The 5pσ level of Li²⁺ beside an antiproton at R = 3 bohr

An electron in ℝ³ has H = −½Δ − 3/r_A + 1/r_B in atomic units, with A and B fixed 3 apart. In ξ = (r_A+r_B)/3 and η = (r_B−r_A)/3, 5pσ has axial angular momentum m = 0, 3 nodes in ξ and one node in η. We enclose the 5pσ eigenvalue E.

Bounds are rounded outwards (lower ones down, upper ones up). Gaps and percentages come from the printed numbers, unless stated otherwise.

At R = 0 the level is the 5p state of charge 2, at −2/25. At large R, 5pσ becomes A's n = 5 parabolic state with n₁ = 3, n₂ = 1, at −9/50.

With E = −(2/9)p², 2r_Ar_B(H−E) splits into
X = −∂(ξ²−1)∂ + p²(ξ²−1) − 6ξ on ξ > 1 and Y = −∂(1−η²)∂ + p²(1−η²) − 12η on |η| < 1.
Let α be X's fourth eigenvalue, and β Y's second. Both grow with p, and they cancel at the p of 5pσ. So any p and λ with α ≥ λ ≥ −β prove E ≥ −(2/9)p², and the reverse inequalities prove the reverse.

For a lower bound take p = 0.75 and λ = 0, and put ν = 6/2p = 4 and x = 1.5(ξ−1). Expand in Laguerre functions, f = e^(−x/2) Σ cₖLₖ(x). X is the diagonal 3(k+1/2) − ν(ν−1) − 6, plus D†D with D = x d/dx + x/2 − 3. D†D is a sum of squares that link neighbouring k. Dropping the squares that reach k ≥ 6 can only lower X. It leaves a diagonal tail ≥ 1.50 and this form, exact in the proof and rounded here:
−16.5c₀² − 13.5c₁² − 10.5c₂² − 7.5c₃² − 4.5c₄² − 1.5c₅² + (3c₀ + c₁)² + (2c₁ + 2c₂)² + (c₂ + 3c₃)² + (4c₄)² + (−c₄ + 5c₅)².
Gaussian elimination, here and below on the exact form, gives the pivots −7.50 (c₀), −7.30 (c₁), −3.31 (c₂), 4.22 (c₃), 12.5 (c₄), 21.5 (c₅). Each negative one counts an eigenvalue under λ, and with 3 negative pivots, α ≥ 0.

On series Σ (2l+1)uₗPₗ(η) of Legendre polynomials, Y has the form Σ [(2l+1)(l²+l−12)uₗ² + 12(l+1)(uₗ−uₗ₊₁)² + 0.5625(l+1)(l+2)(uₗ−uₗ₊₂)²/(2l+3)]. Dropping the squares that reach l ≥ 5 leaves a tail ≥ 18 and this symmetric 5×5 band matrix:
l | diagonal | to l+1 | to l+2 | pivot
0 | 0.375 | −12 | −0.375 | 0.375
1 | 6.675 | −24 | −0.675 | −377
2 | 31.34 | −36 | −0.9643 | 34.4
3 | 84.68 | −48 | – | 47.1
4 | 121.0 | – | – | 70.0
With one negative pivot, β ≥ 0 and E ≥ −(2/9)(0.75)² ≥ −0.125.

For an upper bound keep every square, but set the coefficients with k ≥ 6 or l ≥ 5 to zero, which can only raise α and β. At p = 0.635, λ = −1.4 and ν = 600/127, X + 1.4 gives
−20.93c₀² − 18.39c₁² − 15.85c₂² − 13.31c₃² − 10.77c₄² − 8.226c₅² + (3.724c₀ + c₁)² + (2.724c₁ + 2c₂)² + (1.724c₂ + 3c₃)² + (0.7244c₃ + 4c₄)² + (−0.2756c₄ + 5c₅)² + (−1.276c₅)²,
with pivots −7.05 (c₀), −8.00 (c₁), −5.16 (c₂), 1.41 (c₃), −0.661 (c₄), 21.3 (c₅), so α < −1.4. Y − 1.4 gives Σ [(2l+1)(l²+l−13.4)uₗ² + 12(l+1)(uₗ−uₗ₊₁)² + 0.403225(l+1)(l+2)(uₗ−uₗ₊₂)²/(2l+3)]:
l | diagonal | to l+1 | to l+2 | pivot
0 | −1.131 | −12 | −0.2688 | −1.13
1 | 2.284 | −24 | −0.4839 | 130
2 | 23.96 | −36 | −0.6912 | 20.6
3 | 75.58 | −48 | – | 12.3
4 | 169.2 | – | – | −27.7
With 2 negative pivots, β < 1.4 and E < −0.089.

Keeping N Laguerre and L Legendre terms, and tuning p, gives these bounds on E. The spreads are the distances between the two bounds on α, and on β, at the true p.
N | L | α spread | β spread | lower | upper | gap/(−E) | time
0 | 0 | – | – | −0.400 | none | – | 6 ms
5 | 3 | 5 | 4 | −0.136 | −0.075 | 67% | 10 ms
6 | 5 | 5 | 0.3 | −0.113 | −0.090 | 25% | 10 ms
8 | 5 | 0.3 | 0.3 | −0.0925 | −0.0905 | 2.2% | 10 ms
10 | 7 | 5×10⁻⁶ | 0.0004 | −0.0907650 | −0.0907618 | 0.0035% | 8 ms
10 | 9 | 5×10⁻⁶ | 9×10⁻⁸ | −0.090762120 | −0.090762085 | 3.9×10⁻⁵% | 7 ms
13 | 9 | 2×10⁻⁷ | 9×10⁻⁸ | −0.0907621156 | −0.0907621135 | 2.3×10⁻⁶% | 8 ms
The first row, with no squares, solves 14p + 3/p − 9/p² = 16. With long cuts but one whole group of squares omitted, the bound is −0.208 without 12(1−η) (129% too low), −0.176 without D†D (94% too low) and −0.0929 without p²(1−η²) (2.4% too low).

Uncertified, the eigenfunctions of X and Y for 5pσ have ⟨ξ⟩ = 3.945, ⟨ξ²⟩ = 31.40, ⟨η⟩ = 0.380 and ⟨η²⟩ = 0.312. So ⟨1/r_A⟩ = (2/3)(3.945 + 0.380)/(31.40 − 0.312) = 0.0927, ⟨1/r_B⟩ = (2/3)(3.945 − 0.380)/(31.40 − 0.312) = 0.0764. Their unrounded values give ⟨−½Δ⟩ = 0.111 and, by the virial theorem, dE/dR = −0.0067.

Changing the number of η nodes from 1, cuts that reach a gap of 0.01% before rounding give:
level | ξ, η nodes | p | N | L | E
4sσ | 3, 0 | 0.89 | 10 | 6 | [−0.17527, −0.17525]
5pσ | 3, 1 | 0.64 | 9 | 7 | [−0.090765, −0.090761]
6dσ | 3, 2 | 0.48 | 16 | 8 | [−0.050811, −0.050810]
7fσ | 3, 3 | 0.42 | 22 | 8 | [−0.038588, −0.038586]
8gσ | 3, 4 | 0.37 | 28 | 9 | [−0.030614, −0.030612]